CO¹³⁺ at a bond length of 0.6: a moment bootstrap for the energy, and which identities to add

An electron moves around two fixed nuclei on the z axis: A, of charge 8, at z = −0.3, and B, of charge 6, at z = 0.3. Its distances are a from A and b from B. E is the ground-state energy. In atomic units, without the constant Coulomb energy between A and B,
  H = −∇²/2 + V, with V = −8/a − 6/b.
A large variational calculation gives E ≈ −42.2810 (computed), and the continuum starts at 0. The task is to prove a lower bound without a basis set.

The configurations are |a − b| ≤ 0.6 ≤ a + b. Let c = (a² + b² − 0.36)/(2ab), the cosine of the angle between the directions to A and B. The lowest state is unique and has no nodes, so it is a function of a and b. With Δ = ∇²,
  |∇a|² = 1, |∇b|² = 1, ∇a·∇b = c, Δa = 2/a, Δb = 2/b.

Let ψ be the lowest state, ⟨X⟩ the mean of X with weight |ψ|², and g = ∇ ln ψ. For any function f, ⟨f(H − E)⟩ = 0, which after integrating by parts reads
  ⟨f|g|²/2 + f(V − E) − Δf/4⟩ = 0.
For any vector field Y, integrating by parts gives
  ⟨Y·g + div Y/2⟩ = 0,
where div(h∇v) = ∇h·∇v + hΔv. Here Y and ∇f must stay bounded near the charges, have no jumps, and grow at most like a power, so that no boundary term is left. The bootstrap keeps a few of these identities, forgets that they come from a wave function, and allows any probability distribution of the configuration and of g that satisfies them. The bound is the lowest energy of any allowed distribution. An identity that this distribution already satisfies can't improve it alone. One that it violates may not either, if other distributions tie with it. To prove a bound, add the identities with multipliers, so that f and Y become sums. Completing the square in g gives
  ⟨f(V − E) − Δf/4 + div Y/2 − |Y|²/(2f)⟩ ≤ 0, provided that f ≥ 0.
So if the function in these brackets is nowhere negative with E₀ in place of E, then (E − E₀)⟨f⟩ ≥ 0, and E ≥ E₀. “Proved” means that this was verified rigorously for all configurations by Bernstein subdivision. Proved bounds are rounded down, and the gaps and their percentages come from the bounds and E as printed. Limits are for ε → 0⁺, and a vanishing probability can still add to a mean that is large there. The distributions are rounded, so they meet even the kept identities only to within about 3% of their terms.

Each round scans a list of 22 simple identities for single additions, taking each f with its matching Y. It also looks for groups, by adding all the identities up to some degree and, if they gain, dropping the least useful in turn. It sets aside additions that gain too little, are numerically doubtful, or would bring more than 6 new identities or 17 in all. Of the rest it keeps the one with the largest estimate of ln(old gap/new gap)/(n + 1), even if another has a better bound. Here n is the number of identities added, and the gap is to the computed E. Any other additions shown are picked afterwards, and only if their bounds are worse and don't nearly tie. The tests on the distributions also come afterwards, and play no part in the choice.

Start with (1), (2) and (3):
  (1) f = 1: ⟨|g|²⟩/2 − 8⟨1/a⟩ − 6⟨1/b⟩ − E = 0.
  (2) Y = ∇a: ⟨∇a·g⟩ + ⟨1/a⟩ = 0.
  (3) Y = ∇b: ⟨∇b·g⟩ + ⟨1/b⟩ = 0.
With f = 1 and Y = 8∇a + 6∇b, E ≥ −98 is proved, which leaves a gap of 56 to the computed E.
The allowed distribution with the lowest energy is about this one (computed), which no wave function has:
  probability 1 at a = 0.2, b = 0.8 (on the axis, on the side of A), with g = −8∇a − 6∇b
  probability 13ε at a = 0.6 + ε, b = ε (at B), with g = −8∇a − 6∇b
  probability 9ε at a = ε, b = 0.6 + ε (at A), with g = −8∇a − 6∇b

Round 1. Some of the candidate identities, tested on this distribution with E = −98:
  (4) f = a²b: ⟨a²b|g|²⟩/2 − ⟨a²/b⟩/2 − 3⟨b⟩/2 − 6⟨a²⟩ − 8⟨ab⟩ − ⟨ac⟩ − E⟨a²b⟩ = 0.
    Here the left side is 3.14 − 2.37 − 1.20 − 0.24 − 1.28 − 0.20 + 3.14 ≈ 0.99.
  (5) Y = a²b∇a: ⟨a²b∇a·g⟩ + 2⟨ab⟩ + ⟨a²c⟩/2 = 0.
    Here the left side is −0.448 + 0.320 + 0.020 ≈ −0.108.
  (6) Y = a²b∇b: ⟨a²b∇b·g⟩ + 3⟨a²⟩/2 + ⟨abc⟩ = 0.
    Here the left side is −0.448 + 0.060 + 0.160 ≈ −0.228.
  (7) f = b: ⟨b|g|²⟩/2 − ⟨1/b⟩/2 − 6 − 8⟨b/a⟩ − E⟨b⟩ = 0.
    Here the left side is 78.4 − 7.1 − 6.0 − 75.2 + 78.4 ≈ 68.5.
  (8) Y = b∇a: ⟨b∇a·g⟩ + ⟨b/a⟩ + ⟨c⟩/2 = 0.
    Here the left side is −11.2 + 9.4 + 0.5 ≈ −1.3.
  (9) Y = b∇b: ⟨b∇b·g⟩ + 3/2 = 0.
    Here the left side is −11.2 + 1.5 ≈ −9.7.
  (10) f = a: ⟨a|g|²⟩/2 − ⟨1/a⟩/2 − 8 − 6⟨a/b⟩ − E⟨a⟩ = 0.
    Here the left side is 19.6 − 7.0 − 8.0 − 48.3 + 19.6 ≈ −24.1.
  (11) Y = a∇a: ⟨a∇a·g⟩ + 3/2 = 0.
    Here the left side is −2.80 + 1.50 ≈ −1.30.
  (12) Y = a∇b: ⟨a∇b·g⟩ + ⟨a/b⟩ + ⟨c⟩/2 = 0.
    Here the left side is −2.80 + 8.05 + 0.50 ≈ 5.75.
  (13) f = a³: ⟨a³|g|²⟩/2 − 3⟨a⟩ − 6⟨a³/b⟩ − 8⟨a²⟩ − E⟨a³⟩ = 0.
    Here the left side is 0.8 − 0.6 − 16.9 − 0.3 + 0.8 ≈ −16.2.
  (14) Y = a³∇a: ⟨a³∇a·g⟩ + 5⟨a²⟩/2 = 0.
    Here the left side is −0.112 + 0.100 ≈ −0.012.
  (15) Y = a³∇b: ⟨a³∇b·g⟩ + ⟨a³/b⟩ + 3⟨a²c⟩/2 = 0.
    Here the left side is −0.11 + 2.82 + 0.06 ≈ 2.77.
  (16) f = ab: ⟨ab|g|²⟩/2 − ⟨a/b⟩/2 − ⟨b/a⟩/2 − 6⟨a⟩ − 8⟨b⟩ − ⟨c⟩/2 − E⟨ab⟩ = 0.
    Here the left side is 15.7 − 4.0 − 4.7 − 1.2 − 6.4 − 0.5 + 15.7 ≈ 14.6.
  (17) Y = ab∇a: ⟨ab∇a·g⟩ + 3⟨b⟩/2 + ⟨ac⟩/2 = 0.
    Here the left side is −2.24 + 1.20 + 0.10 ≈ −0.94.
  (18) Y = ab∇b: ⟨ab∇b·g⟩ + 3⟨a⟩/2 + ⟨bc⟩/2 = 0.
    Here the left side is −2.24 + 0.30 + 0.40 ≈ −1.54.
Adding identities to those kept so far would give (computed):
  (4), (5) and (6): no gain (meaning under about 1% of what is left to gain)
  (7), (8) and (9): E ≥ −46
  (10), (11) and (12): E ≥ −48
  (13), (14) and (15): E ≥ −44
  (16), (17) and (18): no gain
Keep (13), (14) and (15). Leaving one of them out would give, for example (computed):
  (13) and (14) alone: no gain
  (13) and (15) alone: E ≥ −45
With f = 1 + 3.72a³ and Y = (8.03 − 15a³)∇a + (0.42 + 50a³)∇b, E ≥ −44.4 is proved, which leaves a gap of 2.1.
The allowed distribution with the lowest energy is about this one (computed), which no wave function has:
  probability 0.567 at a = 0.101, b = 0.701 (on the axis, on the side of A), with g = −7.98∇a − 0.47∇b
  probability 0.4 at a = 0.225, b = 0.375 (between A and B, on the side of A), with g = −7.54∇a − 0.95∇b
  probability 0.024 at a = 0.55, b = 0.05 (between A and B, on the side of B), with g = −3.42∇a − 5.4∇b
  probability 0.009 at a = 1, b = 1 (in the midplane), with g = 1.5∇a − 10.7∇b
  probability 0.0009ε³ at a = 1/ε, b = 1/ε + 0.6 (far away, on the axis, on the side of A), with g = 4.03∇a − 13.4∇b

Round 2. Some of the candidate identities, tested on this distribution with E = −44.4:
  (7) as above.
    Here the left side is 17.9 − 1.2 − 6.0 − 36.9 + 24.8 ≈ −1.4.
  (9) as above.
    Here the left side is −2.46 + 1.50 ≈ −0.96.
  (8) as above.
    Here the left side is −4.41 + 4.61 + 0.08 ≈ 0.28.
  (10) as above.
    Here the left side is 4.43 − 3.72 − 8.00 − 3.57 + 7.52 ≈ −3.34.
  (11) as above.
    Here the left side is −1.12 + 1.50 ≈ 0.38.
  (12) as above.
    Here the left side is −0.002 + 0.595 + 0.075 ≈ 0.668.
Adding identities to those kept so far would give (computed):
  (9): E ≥ −43.86
  (8): E ≥ −44.28
  (10), (11) and (12): E ≥ −43.58
  (7) and (12): E ≥ −43.05
Keep (7) and (12). Leaving one of them out would give, for example (computed):
  (7) alone: E ≥ −44.32
  (12) alone: E ≥ −43.99
With f = 1 + 0.27b + 2.15a³ and Y = (9.3 − 16.3a³)∇a + (0.082 + 4a + 30a³)∇b, E ≥ −43.08 is proved, which leaves a gap of 0.80.
The allowed distribution with the lowest energy is about this one (computed), which no wave function has:
  probability 0.809 at a = 0.231, b = 0.627 (on the side of A), with g = −7.61∇a − 1.2∇b
  probability 0.14 at a = 0.185, b = 0.415 (between A and B, on the side of A), with g = −8.17∇a − 0.9∇b
  probability 0.047 at a = 0.7, b = 0.4 (on the side of B), with g = −2∇a − 7.14∇b
  probability 0.004 at a = 0.59, b = 0.01 (between A and B, on the side of B), with g = −4.12∇a − 5.96∇b
  probability 3.4ε at a = ε, b = 0.6 + ε (at A), with g = −8∇a − 0.071∇b

Round 3. Some of the candidate identities, tested on this distribution with E = −43.08:
  (8) as above.
    Here the left side is −4.57 + 4.58 + 0.06 ≈ 0.07.
  (11) as above.
    Here the left side is −1.86 + 1.50 ≈ −0.36.
  (9) as above.
    Here the left side is −1.49 + 1.50 ≈ 0.01.
  (10) as above.
    Here the left side is 7.9 − 3.9 − 8.0 − 4.1 + 10.7 ≈ 2.6.
  (19) Y = b²∇a: ⟨b²∇a·g⟩ + ⟨b²/a⟩ + ⟨bc⟩ = 0.
    Here the left side is −2.75 + 2.74 + 0.10 ≈ 0.09.
Adding identities to those kept so far would give (computed):
  (8) and (11): E ≥ −42.72
  (9): no gain
  (11): E ≥ −42.93
  (8): E ≥ −42.83
  (10) and (11): E ≥ −42.89
  (19): E ≥ −43.01
Keep (8) and (11). With f = 1 + 1.72b + 2.5a³ and Y = (7.862 − a + 14b − 11a³)∇a + (1.215 + 4a + 34.1a³)∇b, E ≥ −42.73 is proved, which leaves a gap of 0.45.
The allowed distribution with the lowest energy is about this one (computed), which no wave function has:
  probability 0.498 at a = 0.163, b = 0.483 (on the side of A), with g = −7.83∇a − 1.1∇b
  probability 0.24 at a = 0.27, b = 0.87 (on the axis, on the side of A), with g = −7.68∇a − 1.2∇b
  probability 0.17 at a = 0.048, b = 0.648 (on the axis, on the side of A), with g = −7.98∇a − 0.67∇b
  probability 0.092 at a = 0.606, b = 0.138 (on the side of B), with g = −3.76∇a − 6.26∇b

Round 4. Some of the candidate identities, tested on this distribution with E = −42.73:
  (4) as above.
    Here the left side is 0.92 − 0.15 − 0.86 − 0.39 − 0.87 − 0.03 + 1.13 ≈ −0.25.
  (5) as above.
    Here the left side is −0.205 + 0.217 + 0.007 ≈ 0.019.
  (6) as above.
    Here the left side is −0.145 + 0.097 + 0.038 ≈ −0.010.
  (20) Y = b²∇b: ⟨b²∇b·g⟩ + 2⟨b⟩ = 0.
    Here the left side is −1.79 + 1.14 ≈ −0.65.
  (18) as above.
    Here the left side is −0.447 + 0.315 + 0.084 ≈ −0.048.
  (19) as above.
    Here the left side is −3.07 + 2.88 + 0.17 ≈ −0.02.
Adding identities to those kept so far would give (computed):
  (4), (5) and (6): E ≥ −42.52
  (20): E ≥ −42.71
  (18): E ≥ −42.70
  (19): no gain
Keep (4), (5) and (6). Leaving one of them out would give, for example (computed):
  (4) and (5) alone: E ≥ −42.71
With f = 1 + 1.46b + 2.512a³ − 2.2a²b and Y = (7.855 − 3.1a + 12b − 4a³ − 6a²b)∇a + (1.038 + 5a + 28a³ − 16a²b)∇b, E ≥ −42.53 is proved, which leaves a gap of 0.25.
The allowed distribution with the lowest energy is about this one (computed), which no wave function has:
  probability 0.623 at a = 0.253, b = 0.595 (on the side of A), with g = −7.62∇a − 1.2∇b
  probability 0.17 at a = 0.056, b = 0.544 (between A and B, on the side of A), with g = −7.93∇a − 0.72∇b
  probability 0.17 at a = 0.082, b = 0.682 (on the axis, on the side of A), with g = −7.93∇a − 0.7∇b
  probability 0.03 at a = 0.557, b = 0.076 (on the side of B), with g = −4.16∇a − 5.55∇b
  probability 0.007 at a = 1.01, b = 0.66 (on the side of B), with g = −1.5∇a − 7.87∇b

Round 5. Some of the candidate identities, tested on this distribution with E = −42.53:
  (10) as above.
    Here the left side is 6.23 − 3.82 − 8.00 − 3.20 + 8.71 ≈ −0.08.
  (21) Y = a²∇b: ⟨a²∇b·g⟩ + ⟨a²/b⟩ + ⟨ac⟩ = 0.
    Here the left side is −0.209 + 0.203 + 0.032 ≈ 0.026.
  (9) as above.
    Here the left side is −1.37 + 1.50 ≈ 0.13.
  (19) as above.
    Here the left side is −2.80 + 2.74 + 0.10 ≈ 0.04.
Adding identities to those kept so far would give (computed):
  (10): E ≥ −42.508
  (21): E ≥ −42.514
  (9): no gain
  (19): E ≥ −42.481
Keep (19). With f = 1 + 0.82b + 2.243a³ − 1.9a²b and Y = (8.187 − 3.3a + 5b + 2.3b² − 5.3a³ + 0.6a²b)∇a + (0.743 + 4.1a + 29.4a³ − 23a²b)∇b, E ≥ −42.484 is proved, which leaves a gap of 0.20.
One more round was tried, but did not end in a better proved bound.

With 14 identities, the gap is 0.36% of the first one, and 0.48% of the binding energy.